Extended Bose–Hubbard model on the stacked kagome lattice at fixed chemical potential: moment bootstrap

Each site of the infinite stacked kagome lattice (kagome layers directly above one another) holds any number of bosons, n = b†b. A site has 4 in-plane bonds and 2 interlayer bonds.
H = −Σ_in-plane (b_i†b_j + h.c.) − 0.1 Σ_interlayer (b_i†b_j + h.c.) + ¼ Σ_in-plane n_i n_j + 0.025 Σ_interlayer n_i n_j + 2 Σ n_i(n_i − 1).
Bound e, the lowest energy per site over all particle numbers.

Bounds and proved ranges are rounded outwards (lower ends down, upper ends up). Gaps come from the rounded bounds.

For a first lower bound, dropping (b_i − b_j)†(b_i − b_j) ≥ 0 and n_i n_j ≥ 0 from every bond leaves 2n(n − 1) − 4.2n on each site. For n = 0, 1, 2, … this convex function starts 0, −4.2, −4.4, −0.6, 7.2, so e ≥ −4.4.

Trial states give the upper bounds −2.167 from a mean-field product with ⟨n⟩ = 1.00 and |⟨b⟩| = 0.96; −2.210 from a product of clusters of 3 sites.

The bootstrap works with the moments of a large periodic lattice's ground state, which stays a ground state when averaged over the space group, complex conjugation and the global phase. Let 1 be a neighbour of site 0 across an in-plane bond and 2 be a neighbour across an interlayer bond, and average over the choices. Then
e = 2⟨b†²b²⟩ − 4⟨b₀†b₁⟩ − 0.2⟨b₀†b₂⟩ + ½⟨n₀n₁⟩ + 0.025⟨n₀n₂⟩.
Minimizing this under constraints that the ground state obeys gives a lower bound. For any operators O, the matrix ⟨O†O′⟩ is positive (positivity), and ⟨[H, O]⟩ = 0 (stationarity). As no O can lower the energy, the matrix G(O, O′) = ½⟨O†[H, O′] + O′†[H, O]⟩ is positive too (stability). For example,
G(b, b) = −4⟨b†²b²⟩ + 4⟨b₀†b₁⟩ + 0.2⟨b₀†b₂⟩ − ⟨n₀n₁⟩ − 0.05⟨n₀n₂⟩
G(b†, b†) = 9.05⟨n⟩ + 4⟨b†²b²⟩ − 4⟨b₀†b₁⟩ − 0.2⟨b₀†b₂⟩ + ⟨n₀n₁⟩ + 0.05⟨n₀n₂⟩
G(n, n) = 4⟨b₀†b₁⟩ + 0.2⟨b₀†b₂⟩
G(b², b²) = −4⟨b†²b²⟩ − 8⟨b†³b³⟩ + 8⟨b₀†²b₀b₁⟩ + 0.4⟨b₀†²b₀b₂⟩ − 2⟨b₀†²b₁†b₀²b₁⟩ − 0.1⟨b₀†²b₂†b₀²b₂⟩
G(b†b², b†b²) = −4⟨b†²b²⟩ − 12⟨b†³b³⟩ − 4⟨b†⁴b⁴⟩ + 8⟨b₀†²b₀b₁⟩ + 0.4⟨b₀†²b₀b₂⟩ − ⟨b₀†²b₁†b₀²b₁⟩ − 0.05⟨b₀†²b₂†b₀²b₂⟩ + 4⟨b₀†³b₀²b₁⟩ + 0.2⟨b₀†³b₀²b₂⟩ − ⟨b₀†³b₁†b₀³b₁⟩ − 0.05⟨b₀†³b₂†b₀³b₂⟩
G(b†², b†²) = 8 + 68.2⟨n⟩ + 52⟨b†²b²⟩ + 8⟨b†³b³⟩ − 16⟨b₀†b₁⟩ − 0.8⟨b₀†b₂⟩ + 8⟨n₀n₁⟩ + 0.4⟨n₀n₂⟩ − 8⟨b₀†²b₀b₁⟩ − 0.4⟨b₀†²b₀b₂⟩ + 2⟨b₀†²b₁†b₀²b₁⟩ + 0.1⟨b₀†²b₂†b₀²b₂⟩
G(b, b†b²) = −4⟨b†²b²⟩ − 4⟨b†³b³⟩ + 4⟨b₀†²b₀b₁⟩ + 0.2⟨b₀†²b₀b₂⟩ − ⟨b₀†²b₁†b₀²b₁⟩ − 0.05⟨b₀†²b₂†b₀²b₂⟩

The first rung is positivity for the operators 1, b₀², b₀³, and b, b† and n on site 0 and its 6 neighbours. Later rungs add stationarity and stability, which grow with the moments in use, and these groups of operators with their adjoints (not counting any that the first rung has):
hops (12 operators): b_i†b_j, n_j on bonds at site 0
far (36 operators): b within two steps
cubics (62 operators): b_i, n_i b_i, n_i b_j, b_i†b_j² on the hops' bonds
pairs (25 operators): b_i², b_i b_j there
quartics (37 operators): b_i†²b_i², b_i†²b_i b_j, n_i n_j there
integers: ⟨O†(n₀ − m)(n₀ − m − 1)O′⟩ is positive, for m = 0…3 and O of degree 2 or less
Each dual certificate is checked in interval arithmetic. Its residual is controlled by a priori bounds ⟨b†ᵏbᵏ⟩ ≤ 2.1, 2.2, 3.2, 5.1, … for k = 1, 2, …, which follow from G(bᵏ, bᵏ) ≥ 0.

Each row keeps the earlier constraints. Where there was a choice, the first column shows the gap that each candidate would leave, and the best was taken. Gaps to −2.210 are relative to the size of the best trial state's hopping energy, which is 3.92.
gap if added | added | moments | largest matrix | e ≥ | gap | seconds (other candidates excluded)
– | first rung | 15 | 8 | −3.806 | 41% | 0.03
– | stationarity and stability | 52 | 8 | −3.806 | 41% | 0.02
hops 9.0%, far 41%, cubics 11%, pairs 41%, quartics 37%, integers 37% | hops | 219 | 20 | −2.561 | 9.0% | 0.1
far 9.0%, cubics 6.1%, pairs 7.1%, quartics 5.8%, integers 9.0% | quartics | 490 | 57 | −2.437 | 5.8% | 0.4
far 5.8%, cubics 5.4%, pairs 5.7%, integers 5.7% | cubics | 1518 | 57 | −2.420 | 5.4% | 9
far 4.1%, pairs 5.3%, integers 5.4% | far | 2508 | 57 | −2.370 | 4.1% | 24
pairs 4.1%, integers 4.0% | integers | 2508 | 57 | −2.368 | 4.0% | 22
– | pairs | 2510 | 57 | −2.367 | 4.0% | 29
The last rung has 121 stationarity equations. Its gap is 7.2% without stability, 5.6% without cubics, 5.5% without hops, 5.3% without far, 4.7% without quartics, 4.1% without integers and still 4.0% without pairs or without stationarity.

Some optimal moments of the first and last rungs follow. They are uncertified, and quantities at an optimum use their unrounded values. Extremizing a moment on the last rung, with the energy held below the best trial state's, proves a range for it. A dash marks a first-rung moment that isn't in e, or a range that wasn't calculated.
moment | first rung | last rung | proved range
⟨n⟩ | 1.23 | 1.02 | 0.92 to 1.11
⟨b†²b²⟩ | 0.28 | 0.59 | 0.43 to 0.70
⟨b₀†b₁⟩ | 1.23 | 0.96 | 0.83 to 1.03
⟨b₀†b₂⟩ | 1.228 | 0.892 | –
⟨n₀n₁⟩ | 1.507 | 0.943 | –
⟨b†³b³⟩ | – | 0.189 | –
At the last optimum, G(b, b†b²)² ≤ G(b, b) G(b†b², b†b²) reads 0.616² ≤ 0.698 × 1.80. The bounds leave open whether the density is exactly 1. Maximizing e under the same constraints, with no trial state, gives e ≤ −0.280. In all, −2.367 ≤ e ≤ −2.210. Fitted to the last rung's moments, the operator A ≈ b₀ + 0.29n₀b₀ − 0.28 Σ_in-plane b_j − 0.064 Σ_interlayer b_j + 0.027n₀ Σ_in-plane b_j + 0.021n₀ Σ_interlayer b_j − 0.014 Σ_in-plane n_j b_j − 0.032 Σ_interlayer n_j b_j has ⟨A†A⟩ = 0.0014 before rounding, against 1.0 for its first term alone, so its square is a nearly tight constraint.

With stationarity, stability, hops, quartics and cubics added, at other chemical potentials:
coefficient of Σ n | e ≥ | trial state's e | ⟨n⟩
2 | −0.78 | −0.63 | 0.40 to 0.70
1 | −1.49 | −1.31 | 0.64 to 0.92
−1 | −3.56 | −3.32 | 1.07 to 1.34
−2 | −4.91 | −4.64 | 1.28 to 1.55